Proving Temple's hypothesis for ¹Σ⁺, ³Σ⁺ and ³Π in BeLiH⁶⁺ (line with spacings R and 3R/2, R = 1 bohr)

Two electrons move in the continuum around fixed nuclei: Li, H and Be lie on a line in that order, with spacings R and 3R/2, where R = 1. In atomic units Ĥ = h₁ + h₂ + 1/r₁₂, with h = −∇²/2 − 3/r_Li − 1/r_H − 4/r_Be. Energies omit the nuclear repulsion, 3/1 + 4/1.5 + 12/2.5 ≈ 10.467. The point group is C∞v, of whose rotations about the z axis only multiples of 45° are used to sort the states. In each of the sectors ¹Σ⁺ (totally symmetric), ³Σ⁺ and ³Π (transforming like x), the levels are E₀ ≤ E₁ ≤ …, with each multiplet counted once. How much repulsion must a bound on E₁ keep for Temple's inequality to bound E₀?

Bounds are rounded outwards (lower ones and ρ down, upper ones up). Gaps and widths come from the printed numbers, and the gaps are rounded up.

For a normalized ψ of K symmetrized correlated Gaussians, λ = ⟨Ĥ⟩ is an upper bound and r = (Ĥ − λ)ψ is the residual. If λ < ρ ≤ E₁, then (Ĥ − E₀)(Ĥ − ρ) ≥ 0, which gives Temple's E₀ ≥ λ − ‖r‖²/(ρ − λ). Even with half its kinetic energy, h is certified to stay above −21. So with T the electrons' kinetic energy and any s > 0, Ĥ + c ≥ (T + s)/2 for c = 42 + s/2. Dividing the product by Ĥ + c discounts the residual's short wavelengths, and gives the weighted bound E₀ ≥ λ − μ(ρ + c)/(ρ − λ) for a certified μ ≥ 2⟨r|(T + s)⁻¹|r⟩. Both norms are rounded up far enough to cover the rounding of λ.

The states of h below −2.05 are counted by the eigenvalues above 1 of its Birman–Schwinger kernel. Expanding that in 1518 Sturmians, with a bound on the rest, shows that eigenvalue number 18 is at most 0.959, so there are only 17: 7×σ + 4×π + δ. Gaussian orbitals |i⟩ approximate those, and 5×σ + 3×π more, marked °, allow for correlation. Bounds on their residuals prove h ≥ Σ eᵢ|i⟩⟨i| − 2.05(1 − P), where P projects on all 28. These are the main ones used below, with their radius about the centre of charge, their mean inverse distance from each kind of centre (which shows where they sit) and their e:

orbital | √⟨r²⟩ | ⟨1/r_Li⟩ | ⟨1/r_H⟩ | ⟨1/r_Be⟩ | e
1σ | 1.19 | 0.40 | 0.68 | 3.99 | −9.878
2σ | 1.40 | 2.90 | 1.13 | 0.43 | −7.186
3σ | 1.02 | 0.97 | 1.49 | 0.88 | −4.895
1π | 1.48 | 0.52 | 0.74 | 0.90 | −3.885
4σ | 2.1 | 0.34 | 0.49 | 1.04 | −3.397
2π | 1.7 | 0.78 | 0.73 | 0.63 | −3.268
5σ | 1.7 | 0.81 | 1.00 | 0.80 | −3.103
6σ | 2.1 | 0.85 | 0.62 | 0.53 | −2.841
7σ | 2.5 | 0.59 | 0.59 | 0.48 | −2.387
3π | 2.2 | 0.58 | 0.58 | 0.55 | −2.259
4π | 2.7 | 0.38 | 0.45 | 0.48 | −2.140
5π° | 1.8 | 1.07 | 0.77 | 0.85 | −1.531
10σ° | 1.8 | 1.40 | 0.88 | 1.93 | −0.971
7π° | 1.9 | 0.77 | 0.66 | 1.34 | −0.558

Without repulsion a configuration has its bare energy, the sum of its e. A state with an electron outside P is only known to lie above −9.878 − 2.05 = −11.928, a ceiling on every bound from these orbitals. Bazley's projection restores part of the repulsion: by Cauchy–Schwarz, 1/r₁₂ is at least the operator that is (Q r₁₂ Q)⁻¹ on a set Q of configurations and 0 elsewhere, so that replacement lowers every level. A bound is set either by an eigenvalue of the matrix inside Q or by something left outside. Q starts from the lowest two configurations. Each later step adds the lowest one outside if that holds the bound down, and otherwise the one that gains most at that step. The first few give a certificate: with their bare energies D on a diagonal and a rounded matrix M ≥ Q r₁₂ Q, completing squares in D + M⁻¹ − x leaves as many negative ones as there are eigenvalues below x. That is done with the exact M⁻¹ and shown rounded, without terms under 0.0005, and rounding M and x can leave it a little below the table's row for the same configurations. The conclusions use each table's last row, and not these short certificates. Each table also shows how far below λ the two bounds on E₀ fall with that ρ, rounded up.

¹Σ⁺ has 12·13/2 (σ⊗σ) + 7·8/2 (π⊗π) + 1·2/2 (δ⊗δ) = 107 configurations. With K = 256 (50 s), λ = −17.4180382, ‖r‖² = 0.933, s = 10, c = 47 and μ = 9.34×10⁻⁷.

added to Q | its bare energy | ρ set by | ρ | ρ − λ | Temple gap | weighted gap
nothing |  | 1σ 2σ | −17.064 | 0.3540382 | 2.64 | 0.0000790
(1σ)² | −9.878 − 9.878 = −19.756 | 1σ 2σ | −17.064 | 0.3540382 | 2.64 | 0.0000790
1σ 2σ | −9.878 − 7.186 = −17.064 | Q's matrix | −16.654 | 0.7640382 | 1.23 | 0.0000371
1σ 3σ | −9.878 − 4.895 = −14.773 | Q's matrix | −16.647 | 0.7710382 | 1.22 | 0.0000368
2σ 3σ | −7.186 − 4.895 = −12.081 | Q's matrix | −16.645 | 0.7730382 | 1.21 | 0.0000367
1σ 5σ | −9.878 − 3.103 = −12.981 | Q's matrix | −16.644 | 0.7740382 | 1.21 | 0.0000367
2σ 4σ | −7.186 − 3.397 = −10.583 | Q's matrix | −16.643 | 0.7750382 | 1.21 | 0.0000366
all 107 |  | Q's matrix | −16.639 | 0.7790382 | 1.20 | 0.0000365

Dropping the repulsion already gives ρ > λ. For the first three, with x = −16.648:

rows of M | rows of M⁻¹, to four decimals | diagonal of D + M⁻¹ − x
0.550  −0.027  −0.099 | 1.8427  0.0348  0.1268 | −1.2653
−0.027  2.440  −0.277 | 0.0348  0.4192  0.0789 | 0.0032
−0.099  −0.277  1.515 | 0.1268  0.0789  0.6828 | 2.5578

The quadratic form is about 2.558(v₃ + 0.050v₁ + 0.031v₂)² − 1.272(v₁ − 0.024v₂)² + 0.0015v₂². Outside Q nothing is below (2σ)² at −14.372, so E₁ ≥ −16.648, against the table's −16.647.

³Σ⁺ has 12·11/2 (σ⊗σ) + 7·6/2 (π⊗π) = 87 configurations. With K = 256 (47 s), λ = −16.6351183, ‖r‖² = 0.849, s = 10, c = 47 and μ = 2.49×10⁻⁶.

added to Q | its bare energy | ρ set by | ρ | ρ − λ | Temple gap | weighted gap
nothing |  | 1σ 3σ | −14.773 | 1.8621183 | 0.456 | 0.0000431
1σ 2σ | −9.878 − 7.186 = −17.064 | 1σ 3σ | −14.773 | 1.8621183 | 0.456 | 0.0000431
1σ 3σ | −9.878 − 4.895 = −14.773 | Q's matrix | −14.116 | 2.5191183 | 0.338 | 0.0000326
1σ 5σ | −9.878 − 3.103 = −12.981 | Q's matrix | −14.098 | 2.5371183 | 0.335 | 0.0000323
1σ 6σ | −9.878 − 2.841 = −12.719 | Q's matrix | −14.089 | 2.5461183 | 0.334 | 0.0000322
1σ 7σ | −9.878 − 2.387 = −12.265 | Q's matrix | −14.083 | 2.5521183 | 0.333 | 0.0000322
1σ 10σ° | −9.878 − 0.971 = −10.849 | Q's matrix | −14.078 | 2.5571183 | 0.333 | 0.0000321
all 87 |  | Q's matrix | −14.049 | 2.5861183 | 0.329 | 0.0000318

Dropping the repulsion already gives ρ > λ. For the first three, with x = −14.099:

rows of M | rows of M⁻¹, to four decimals | diagonal of D + M⁻¹ − x
2.441  −0.270  0.191 | 0.4192  0.0660  −0.0288 | −2.5458
−0.270  1.556  −0.362 | 0.0660  0.6821  0.1203 | 0.0081
0.191  −0.362  1.947 | −0.0288  0.1203  0.5388 | 1.6568

The quadratic form is about −2.546(v₁ − 0.026v₂ + 0.011v₃)² + 1.657(v₃ + 0.072v₂)² + 0.0012v₂². Outside Q nothing is below 1σ 4σ at −13.275, so E₁ ≥ −14.099, against the table's −14.098.

³Π has 12·7 (σ⊗π) + 7·1 (π⊗δ) = 91 configurations. With K = 256 (72 s), λ = −13.04761, ‖r‖² = 1.50, s = 10, c = 47 and μ = 2.68×10⁻⁵. This ψ also reaches ³Φ, which Bazley's bound puts above −11.928.

added to Q | its bare energy | ρ set by | ρ | ρ − λ | Temple gap | weighted gap
nothing |  | 1σ 2π | −13.146 | −0.09839 | no bound | no bound
1σ 1π | −9.878 − 3.885 = −13.763 | Q's matrix | −13.090 | −0.04239 | no bound | no bound
1σ 2π | −9.878 − 3.268 = −13.146 | Q's matrix | −12.597 | 0.45061 | 3.33 | 0.00205
1σ 3π | −9.878 − 2.259 = −12.137 | Q's matrix | −12.583 | 0.46461 | 3.23 | 0.00199
1σ 5π° | −9.878 − 1.531 = −11.409 | Q's matrix | −12.571 | 0.47661 | 3.15 | 0.00194
1σ 7π° | −9.878 − 0.558 = −10.436 | Q's matrix | −12.560 | 0.48761 | 3.08 | 0.00190
1σ 4π | −9.878 − 2.140 = −12.018 | Q's matrix | −12.552 | 0.49561 | 3.03 | 0.00187
all 91 |  | Q's matrix | −12.535 | 0.51261 | 2.93 | 0.00181

In this order it takes two configurations to lift ρ above λ. For the first three, with x = −12.584:

rows of M | rows of M⁻¹, to four decimals | diagonal of D + M⁻¹ − x
1.486  −0.469  0.054 | 0.7230  0.1608  0.0189 | −0.4560
−0.469  2.170  −0.521 | 0.1608  0.5223  0.1114 | −0.0397
0.054  −0.521  2.365 | 0.0189  0.1114  0.4469 | 0.8939

The quadratic form is about 0.894(v₃ + 0.021v₁ + 0.125v₂)² − 0.456(v₁ − 0.347v₂)² + 0.0015v₂². Outside Q nothing is below 1σ 4π at −12.018, so E₁ ≥ −12.584, against the table's −12.583.

Below, E₀ is enclosed by λ and the smallest gap. Separate Ritz calculations bound E₁ from above. The width of E₀'s enclosure is given relative to the ionization energy (the ion's ground energy, from a separate trial function, less this level's upper bound: −9.875 + 17.418 = 7.543 for ¹Σ⁺, −9.875 + 16.635 = 6.760 for ³Σ⁺, −9.875 + 13.047 = 3.172 for ³Π).

sector | leading configurations of E₀ → E₁ (uncertified) | E₀ | width | E₁ | E₁ − E₀
¹Σ⁺ | (1σ)² (97%) → 1σ 2σ (over 99%) | [−17.4180747, −17.4180382] | 0.00048% | [−16.639, −16.631] | [0.779, 0.788]
³Σ⁺ | 1σ 2σ (over 99%) → 1σ 3σ (98%) | [−16.6351501, −16.6351183] | 0.00047% | [−14.049, −14.035] | [2.586, 2.601]
³Π | 1σ 1π (83%) → 1σ 2π (81%) | [−13.04942, −13.04761] | 0.057% | [−12.535, −12.499] | [0.512, 0.551]

The second Ritz value of ψ's Gaussians, −14.030 in ³Σ⁺, is above E₁ and would be a false ρ. The lowest triplet is ³Σ⁺, as the same methods give ³Π ≥ −13.04942 and at least −11.928 in every other sector.